Order of two Bloch levels at k = (1/2, 0, 1/2) in a rhombohedral lattice with space group R3̄

A particle in the infinite continuum has H = −∇² + V, with

V = −0.6 C₁ + 0.3 C₂
C₁ = cos(x + z) + cos(y − z) + cos(x − y − z)
C₂ = cos(2x − y − 3z) + cos(x − 2y + 3z) + cos(x + y + 3z)

The coordinates are the phases bᵢ·r of the conventional cell's reciprocal basis, so ∇² = ∂x² + ∂x∂y + ∂y² + 0.75∂z², with energies in units of ħ²b₁²/2m. Reciprocal vectors G = (h, j, l) have integer entries with j + l − h divisible by 3, and |G|² = h² + hj + j² + 0.75l².

At Bloch vector k = (1/2, 0, 1/2), sector A is even under (x, y, z) → (−x, −y, −z). Sector B is odd under (−x, −y, −z). Bound their lowest levels, E_A and E_B, and Δ = E_B − E_A.

Bounds are rounded outwards (lower ones down, upper ones up), and each term in a sum's upper bound is rounded up. Percentages and bounds on Δ come from the printed numbers.

Term by term V ≥ −(0.6×3 + 0.3×3) = −2.7, and subdividing the cell proves V ≥ v = −1.94.

Sector A has symmetrized waves of kinetic energy 0.4375, 1.9375, 1.9375, …, of which twelve are needed.

function | kinetic energy t | mean square
f₁ = cos(x/2 + z/2) | 0.4375 | 1/2
f₂ = cos(3x/2 − y − z/2) | 1.9375 | 1/2
f₃ = cos(x/2 + y − z/2) | 1.9375 | 1/2
f₄ = cos(x/2 − y + 3z/2) | 2.4375 | 1/2
f₅ = cos(x/2 − y − 3z/2) | 2.4375 | 1/2
f₆ = cos(3x/2 + 3z/2) | 3.9375 | 1/2
f₇ = cos(x/2 + y + 5z/2) | 6.4375 | 1/2
f₈ = cos(x/2 − 2y + 5z/2) | 7.9375 | 1/2
f₉ = cos(5x/2 − y − 5z/2) | 9.4375 | 1/2
f₁₀ = cos(3x/2 − y − 7z/2) | 10.9375 | 1/2
f₁₁ = cos(3x/2 − 2y + 7z/2) | 12.4375 | 1/2
f₁₂ = cos(3x/2 + y + 7z/2) | 13.9375 | 1/2

C₁f₁ = (1/2) f₁ + (1/2) f₂ + (1/2) f₃ + (1/2) f₄ + (1/2) f₅ + (1/2) f₆
C₂f₁ = (1/2) f₇ + (1/2) f₈ + (1/2) f₉ + (1/2) f₁₀ + (1/2) f₁₁ + (1/2) f₁₂
Vf₁ = −0.3 f₁ − 0.3 f₂ − 0.3 f₃ − 0.3 f₄ − 0.3 f₅ − 0.3 f₆ + 0.15 f₇ + 0.15 f₈ + 0.15 f₉ + 0.15 f₁₀ + 0.15 f₁₁ + 0.15 f₁₂

So f₁ has energy θ = 0.4375 − 0.3 = 0.1375, and squared couplings (after normalization) w₂ = 0.3² = 0.09, w₃ = 0.3² = 0.09, w₄ = 0.3² = 0.09, w₅ = 0.3² = 0.09, w₆ = 0.3² = 0.09, w₇ = 0.15² = 0.0225, w₈ = 0.15² = 0.0225, w₉ = 0.15² = 0.0225, w₁₀ = 0.15² = 0.0225, w₁₁ = 0.15² = 0.0225 and w₁₂ = 0.15² = 0.0225. W = V − v is nonnegative with mean 1.64 in f₁, so Cauchy–Schwarz gives W ≥ |Wf₁⟩⟨Wf₁|/⟨f₁, Wf₁⟩ (Aronszajn). This rank-one term lifts the lowest level of −∇² + v from −1.5025 to at least E, for any E between that and the next level, −0.0025, at which Σ w/(t + v − E) ≤ 1.64²/(E + 1.5025) − 1.64. At E = −0.38 the left side is 0.18/0.3775 + 0.18/0.8775 + 0.09/2.3775 + 0.0225/4.8775 + 0.0225/6.3775 + 0.0225/7.8775 + 0.0225/9.3775 + 0.0225/10.8775 + 0.0225/12.3775 ≤ 0.477 + 0.206 + 0.038 + 0.005 + 0.004 + 0.003 + 0.003 + 0.003 + 0.002 = 0.741 and the right is at least 0.756, so E_A ≥ −0.38. V averages 0 in f₂, so f₁ + u f₂ has energy (0.1375 − 0.6 u + 1.9375 u²)/(1 + u²), and u = 0.16 gives E_A ≤ 0.09.

Sector B starts at t = 0.4375, 1.9375, 1.9375, …, of which twelve are needed.

function | t | mean square
g₁ = sin(x/2 + z/2) | 0.4375 | 1/2
g₂ = sin(3x/2 − y − z/2) | 1.9375 | 1/2
g₃ = sin(x/2 + y − z/2) | 1.9375 | 1/2
g₄ = sin(x/2 − y + 3z/2) | 2.4375 | 1/2
g₅ = sin(x/2 − y − 3z/2) | 2.4375 | 1/2
g₆ = sin(3x/2 + 3z/2) | 3.9375 | 1/2
g₇ = sin(x/2 + y + 5z/2) | 6.4375 | 1/2
g₈ = sin(x/2 − 2y + 5z/2) | 7.9375 | 1/2
g₉ = sin(5x/2 − y − 5z/2) | 9.4375 | 1/2
g₁₀ = sin(3x/2 − y − 7z/2) | 10.9375 | 1/2
g₁₁ = sin(3x/2 − 2y + 7z/2) | 12.4375 | 1/2
g₁₂ = sin(3x/2 + y + 7z/2) | 13.9375 | 1/2

C₁g₁ = −(1/2) g₁ + (1/2) g₂ + (1/2) g₃ + (1/2) g₄ − (1/2) g₅ + (1/2) g₆
C₂g₁ = −(1/2) g₇ − (1/2) g₈ + (1/2) g₉ − (1/2) g₁₀ + (1/2) g₁₁ + (1/2) g₁₂
Vg₁ = 0.3 g₁ − 0.3 g₂ − 0.3 g₃ − 0.3 g₄ + 0.3 g₅ − 0.3 g₆ − 0.15 g₇ − 0.15 g₈ + 0.15 g₉ − 0.15 g₁₀ + 0.15 g₁₁ + 0.15 g₁₂

Here θ = 0.4375 + 0.3 = 0.7375, and w₂ = 0.3² = 0.09, w₃ = 0.3² = 0.09, w₄ = 0.3² = 0.09, w₅ = 0.3² = 0.09, w₆ = 0.3² = 0.09, w₇ = 0.15² = 0.0225, w₈ = 0.15² = 0.0225, w₉ = 0.15² = 0.0225, w₁₀ = 0.15² = 0.0225, w₁₁ = 0.15² = 0.0225 and w₁₂ = 0.15² = 0.0225. Now W has mean 2.24, and E = −0.16 lies between −1.5025 and −0.0025. The sum is 0.18/0.1575 + 0.18/0.6575 + 0.09/2.1575 + 0.0225/4.6575 + 0.0225/6.1575 + 0.0225/7.6575 + 0.0225/9.1575 + 0.0225/10.6575 + 0.0225/12.1575 ≤ 1.143 + 0.274 + 0.042 + 0.005 + 0.004 + 0.003 + 0.003 + 0.003 + 0.002 = 1.479, against 2.24²/1.3425 − 2.24 ≥ 1.497, so E_B ≥ −0.16. V averages 0 in g₂, so g₁ + u g₂ has energy (0.7375 − 0.6 u + 1.9375 u²)/(1 + u²), and u = 0.24 gives E_B ≤ 0.67.

So far −0.25 ≤ Δ ≤ 1.05, which leaves the order open. Now let P project on a sector's n functions of least kinetic energy, listed above or not. Ritz's upper bound ignores the rest. Schur's lower bound keeps the couplings to them, but lowers V to −1.94 among them. Aronszajn's lowers W = V + 1.94 ≥ 0 to WP(PWP)⁻¹PW, and also bounds the second level, which Temple's inequality needs.

sector | n | Ritz (upper) | Schur | Aronszajn | Temple | (upper − best lower)/splitting | time
A | 1 | 0.14 | −0.48 | −0.38 | no bound | 91% | 4 ms
A | 3 | 0.05 | −0.32 | −0.25 | −1.04 | 52% | 5 ms
A | 7 | −0.053 | −0.107 | −0.104 | −0.178 | 8.9% | 5 ms
A | 19 | −0.076 | −0.088 | −0.088 | −0.132 | 2.1% | 7 ms
A | 46 | −0.0837 | −0.0860 | −0.0860 | −0.0997 | 0.40% | 12 ms
A | 106 | −0.085700 | −0.085714 | −0.085714 | −0.085877 | 0.0024% | 36 ms
A | 203 | −0.08571164 | −0.08571245 | −0.08571244 | −0.08572805 | 0.00014% | 0.1 s
B | 1 | 0.74 | −0.26 | −0.16 | no bound | 157% | 4 ms
B | 3 | 0.61 | 0.14 | 0.21 | no bound | 70% | 4 ms
B | 7 | 0.540 | 0.445 | 0.451 | 0.234 | 16% | 5 ms
B | 19 | 0.499 | 0.483 | 0.483 | 0.393 | 2.8% | 7 ms
B | 46 | 0.4881 | 0.4860 | 0.4861 | 0.4659 | 0.35% | 13 ms
B | 106 | 0.486365 | 0.486336 | 0.486336 | 0.485771 | 0.0051% | 37 ms
B | 203 | 0.48633892 | 0.48633820 | 0.48633821 | 0.48631547 | 0.00012% | 0.1 s

Hence 0.57204985 ≤ Δ ≤ 0.57205136, and A is lower. Among all the levels at this k (uncertified), E_A is band 1 and E_B is band 2.

First-order perturbation theory gives Δ = 0.6. Second order gives 0.1375 − 0.18/1.5 − 0.18/2 − 0.09/3.5 − 0.0225/6 − 0.0225/7.5 − 0.0225/9 − 0.0225/10.5 − 0.0225/12 − 0.0225/13.5 ≈ −0.113149 for A, which is provably too low, by about 4.8% of |Δ|. For B it gives 0.7375 − 0.18/1.5 − 0.18/2 − 0.09/3.5 − 0.0225/6 − 0.0225/7.5 − 0.0225/9 − 0.0225/10.5 − 0.0225/12 − 0.0225/13.5 ≈ 0.486851, which is provably too high, by about 0.090% of |Δ|.

Against E_A ≈ −0.0857, at n = 7 the Ritz value, −0.0531, is 0.0326 too high and the Schur bound, −0.1066, is 0.0209 too low. The omitted part of the state has mean kinetic energy 5.0 and mean potential −0.2 (uncertified), where the bound assumes −1.94. Giving every omitted function the least of their kinetic energies, 3.9375, makes the Schur bound −0.1472, which multiplies its error by 2.9. Using the floor −2.7 instead makes the Schur bound −0.1292, which multiplies its error by 2.1.